Effective mass along ∇x from the ground state's density, in a face-centred cubic lattice with space group Fd3̄m

In the infinite continuum, H = −∇² + (∇²√ρ)/√ρ has ground state √ρ, where

ρ = 1 − 0.2 C₁ − 0.15 C₂
C₁ = cos(2x + 2y) − cos(2x − 2y) + cyclic
C₂ = cos(3x + 3y + z) − cos(3x + 3y − z) + cos(3x − 3y + z) + cos(3x − 3y − z) + cyclic

For small k along ∇x the lowest band is φ|k|². Bound φ = m/m*, which is also a mean-field condensate's superfluid fraction at this density. “+ cyclic” adds the two images, under x → y → z → x, of all the terms before it in its sum.

Bounds and percentage ranges are rounded outwards (lower limits down, upper ones up). Percentages come from the printed numbers.

For periodic u, the state √ρ exp(iκ(x + u)) has energy κ²J, where J = ⟨ρ|∇(x + u)|²⟩ is a mean over the cell. The best u is exact to order κ², so φ = min J. Subdividing the cell proves 0.09 ≤ ρ ≤ 3.48, so φ ≥ 0.09. By Cauchy–Schwarz, any conserved current also gives a lower bound. A uniform one gives φ ≥ 1/⟨1/ρ⟩ ≥ 0.75, and straight streamlines (Leggett) the mean of each line's harmonic mean, φ ≥ 0.77. At fixed x, ρ averages to 1, so no u(x) improves on φ ≤ 1.

Any u has a residual r = ∇·ρ∇(x + u), and correcting it would lower J by exactly ⟨r (−∇·ρ∇)⁻¹ r⟩. Replacing ρ there by its extremes puts the minimum between J − R/0.09 and J − R/3.48, where R = ⟨r (−∇²)⁻¹ r⟩. These 24 waves are needed, with −∇²f = tf:

wave | t | mean square
f₁ = cos 2x sin 2y + cos 2x sin 2z | 8 | 1/2
f₂ = cos(3x + 3y) sin z + sin(3x − 3y) cos z + sin(3x + y) cos 3z − cos(3x − y) sin 3z | 19 | 1
f₃ = sin(x + 3y) cos 3z + cos(x − 3y) sin 3z | 19 | 1/2
f₄ = cos(x + y) sin z − sin(x − y) cos z | 3 | 1/2
f₅ = sin(3x + y) cos z + cos(3x − y) sin z | 11 | 1/2
f₆ = sin(x + 3y) cos z − cos(x − 3y) sin z + cos(x + y) sin 3z + sin(x − y) cos 3z | 11 | 1
f₇ = cos(5x + y) sin z − sin(5x − y) cos z | 27 | 1/2
f₈ = cos(x + 5y) sin z − sin(x − 5y) cos z + cos(x + y) sin 5z − sin(x − y) cos 5z | 27 | 1
f₉ = sin 4x cos 4y + sin 4x cos 4z | 32 | 1/2
f₁₀ = sin(5x + 3y) cos z − cos(5x − 3y) sin z + cos(5x + y) sin 3z + sin(5x − y) cos 3z | 35 | 1
f₁₁ = sin(3x + 5y) cos z + cos(3x − 5y) sin z + sin(3x + y) cos 5z + cos(3x − y) sin 5z | 35 | 1
f₁₂ = cos 6x sin 2y + cos 6x sin 2z | 40 | 1/2
f₁₃ = sin(5x + 3y) cos 3z + cos(5x − 3y) sin 3z | 43 | 1/2
f₁₄ = sin(3x + 5y) cos 3z − cos(3x − 5y) sin 3z + cos(3x + 3y) sin 5z + sin(3x − 3y) cos 5z | 43 | 1
f₁₅ = sin 6x cos 2y cos 2z | 44 | 1/8
f₁₆ = sin 2x cos 6y cos 2z + sin 2x cos 2y cos 6z | 44 | 1/4
f₁₇ = cos(5x + 5y) sin z − sin(5x − 5y) cos z + cos(5x + y) sin 5z − sin(5x − y) cos 5z | 51 | 1
f₁₈ = cos 6x cos 4y sin 2z + cos 6x sin 2y cos 4z | 56 | 1/4
f₁₉ = sin 4x sin 6y sin 2z + sin 4x sin 2y sin 6z | 56 | 1/4
f₂₀ = cos 2x sin 6y cos 4z + cos 2x cos 4y sin 6z | 56 | 1/4
f₂₁ = sin 6x sin 4y sin 4z | 68 | 1/8
f₂₂ = cos 4x cos 6y sin 4z + cos 4x sin 4y cos 6z | 68 | 1/4
f₂₃ = cos 6x sin 6y + cos 6x sin 6z | 72 | 1/2
f₂₄ = sin 6x cos 6y cos 2z + sin 6x cos 2y cos 6z | 76 | 1/4

∇x·∇C₁ = −4 f₁ and ∇x·∇C₂ = −6 f₂ − 2 f₃. So u = 0 has r = 0.8 f₁ + 0.9 f₂ + 0.3 f₃ and R = 0.8²×(1/2)/8 + 0.9²×1/19 + 0.3²×(1/2)/19 ≈ 0.08500, giving 0.055 ≤ φ ≤ 0.976, which gains nothing from below. Next vary u in f₂.

−∇·(C₁∇f₂) = −(15/2) f₂ − 15 f₃ + 7 f₄ + 11 f₅ + (11/2) f₆ − 19 f₇ − (19/2) f₈ − (23/2) f₁₀ − (23/2) f₁₁ + 27 f₁₃ + (27/2) f₁₄ + (31/2) f₁₇
−∇·(C₂∇f₂) = −4 f₁ + 16 f₉ + 20 f₁₂ + 44 f₁₅ + 22 f₁₆ − 56 f₁₈ + 28 f₁₉ − 28 f₂₀ − 68 f₂₁ + 34 f₂₂ − 36 f₂₃ + 38 f₂₄

With coefficient c₂, J = 1 − 1.8 c₂ + 20.5 c₂². Near its minimum, u = 0.044 f₂ has J ≈ 0.960 and
r = 0.7736 f₁ − 0.002 f₂ + 0.168 f₃ + 0.0616 f₄ + 0.0968 f₅ + 0.0484 f₆ − 0.1672 f₇ − 0.0836 f₈ + 0.1056 f₉ − 0.1012 f₁₀ − 0.1012 f₁₁ + 0.132 f₁₂ + 0.2376 f₁₃ + 0.1188 f₁₄ + 0.2904 f₁₅ + 0.1452 f₁₆ + 0.1364 f₁₇ − 0.3696 f₁₈ + 0.1848 f₁₉ − 0.1848 f₂₀ − 0.4488 f₂₁ + 0.2244 f₂₂ − 0.2376 f₂₃ + 0.2508 f₂₄.
Then R ≈ 0.0449 (its largest parts being 83% from f₁, 1.7% from f₃ and 1.5% from f₁₃), so 0.46 ≤ φ ≤ 0.95. The best u has the symmetry of ∇x·∇ρ, and all such waves up to a cutoff give:

symmetrized waves in u | J ≤ | φ ≥ | φ ≤ | width/(1 − φ) | time
8 with t ≤ 19 | 0.93 | 0.78 | 0.92 | 155% | 1 ms
18 with t ≤ 35 | 0.919 | 0.833 | 0.916 | 92% | 1 ms
40 with t ≤ 59 | 0.913 | 0.887 | 0.912 | 28% | 1 ms
89 with t ≤ 107 | 0.9105 | 0.9037 | 0.9104 | 7.4% | 2 ms
196 with t ≤ 192 | 0.90987 | 0.90906 | 0.90985 | 0.88% | 4 ms
433 with t ≤ 328 | 0.909780 | 0.909695 | 0.909778 | 0.092% | 12 ms

So 1.09916 ≤ m*/m ≤ 1.09927. The table's percentages take 1 − φ as 0.090222. Second order in ρ − 1 gives 1 − 0.08500, which is provably too high, by 5.7% to 5.9% of 1 − φ.

Changing the modulation gives:

ρ | second order | certified φ
1 − 0.1 C₁ − 0.075 C₂ | 0.9788 | [0.9790, 0.9791]
1 − 0.2 C₁ | 0.9600 | [0.9614, 0.9615]